Chiral XY chain with a biquadratic coupling in the potential 0.6(1 − cos x) + 0.1(1 − cos 2x)

An infinite classical chain has planar spins at angles xᵢ, and H = Σ [W(xᵢ₊₁ − xᵢ) + V(xᵢ)], with W(d) = 1 − cos(d − a) + 0.5(1 − cos 2d) and V(x) = 0.6(1 − cos x) + 0.1(1 − cos 2x). Bound the least energy per site, E₀, over all configurations and mean twists, for a = 40°, 55°, 80°, 105°, 135° and 165°.

Bounds are rounded outwards (lower ones down, upper ones up). Gaps come from the printed bounds.

Give the link from x to y the energy W(y − x) + (V(x) + V(y))/2 + u(y) − u(x). For any bounded u the last two terms telescope, so the cheapest link bounds E₀ from below. The symmetry (x, y) → (−y, −x) allows an odd u, so take u = Σ bₘ sin mx, with m = 1 to n. A linear program chooses the bₘ, and interval arithmetic on a refined grid, with a bound on the curvature between its points, proves each minimum. By periodicity only |y − x − a| ≤ π matters.

For a = 40°, the trial state, from a search of periodic ones, has every x = 0°. It gives E₀ ≤ 0.23396, while states with mean steps of 51.4° and 60° lie 233% and 273% higher (such comparisons use unrounded energies, and omit rivals with periods over 7 sites, which can lie closer or slightly lower). With u = 0 a cheapest link runs from about −6° to 6°, and changes sin x by 0.21, which a chain cannot do on average. Percentages are relative to the upper bound.

n | bₘ | lower bound | gap
0 | – | 0.1657 | 29%
1 | 0.65 | 0.23394 | 0.0085%

For a = 55°, the trial state has every x = 0°. It gives E₀ ≤ 0.42643, while states with mean steps of 51.4° and 60° lie 93% and 110% higher. With u = 0 a cheapest link runs from about −8° to 8°, and changes sin x by 0.28.

n | bₘ | lower bound | gap
0 | – | 0.308 | 28%
1 | 0.8 | 0.42635 | 0.019%

For a = 80°, the trial state has every x = 0°. It gives E₀ ≤ 0.82636, while states with mean steps of 51.4° and 60° lie 16% and 19% higher. With u = 0 a cheapest link runs from about −12° to 12°, and changes sin x by 0.42.

n | bₘ | lower bound | gap
0 | – | 0.627 | 24%
1 | 0.536 | 0.7852 | 5.0%
2 | 0.56, 0.21 | 0.82634 | 0.0024%

For a = 105°, the trial state takes x = 22.5°, 180°, 337.5°, 360° and repeats 360° further on, a mean step of 90°. It gives E₀ ≤ 1.11429, while states with mean steps of 102.9° and 72° lie 0.32% and 1.1% higher. With u = 0 a cheapest link runs from about −14° to 14°, and changes sin x by 0.48.

n | bₘ | lower bound | gap
0 | – | 1.0247 | 8.0%
1 | 0.155 | 1.0951 | 1.7%
2 | 0.112, 0.036 | 1.10624 | 0.72%
3 | −0.0080, 0.0265, 0.0527 | 1.11059 | 0.33%
5 | not listed | 1.11360 | 0.062%

For a = 135°, the trial state has 28 relaxed values of x (not listed) and repeats 4680° further on, a mean step of 167.1°. It gives E₀ ≤ 0.87869, while states with mean steps of 180° and 154.3° lie 1.6% and 5.5% higher. With u = 0 a cheapest link runs from about −160° to 4°, and changes sin x by 0.41.

n | bₘ | lower bound | gap
0 | – | 0.7961 | 9.4%
1 | 0.04 | 0.8042 | 8.5%
2 | 0.048, −0.150 | 0.8570 | 2.5%
3 | 0.0524, −0.1638, −0.0107 | 0.8672 | 1.3%
5 | not listed | 0.87586 | 0.32%
8 | not listed | 0.87825 | 0.050%

For a = 165°, the trial state takes x = 0°, 180° and repeats 360° further on, a mean step of 180°. It gives E₀ ≤ 0.63408, while states with mean steps of 154.3° and 144° lie 40% and 40% higher. With u = 0 a cheapest link runs from about −173° to 1°, and changes sin x by 0.14.

n | bₘ | lower bound | gap
0 | – | 0.6222 | 1.9%
1 | 0.01 | 0.6231 | 1.7%
2 | 0, −0.12 | 0.63401 | 0.011%

The lower bounds took 4 s.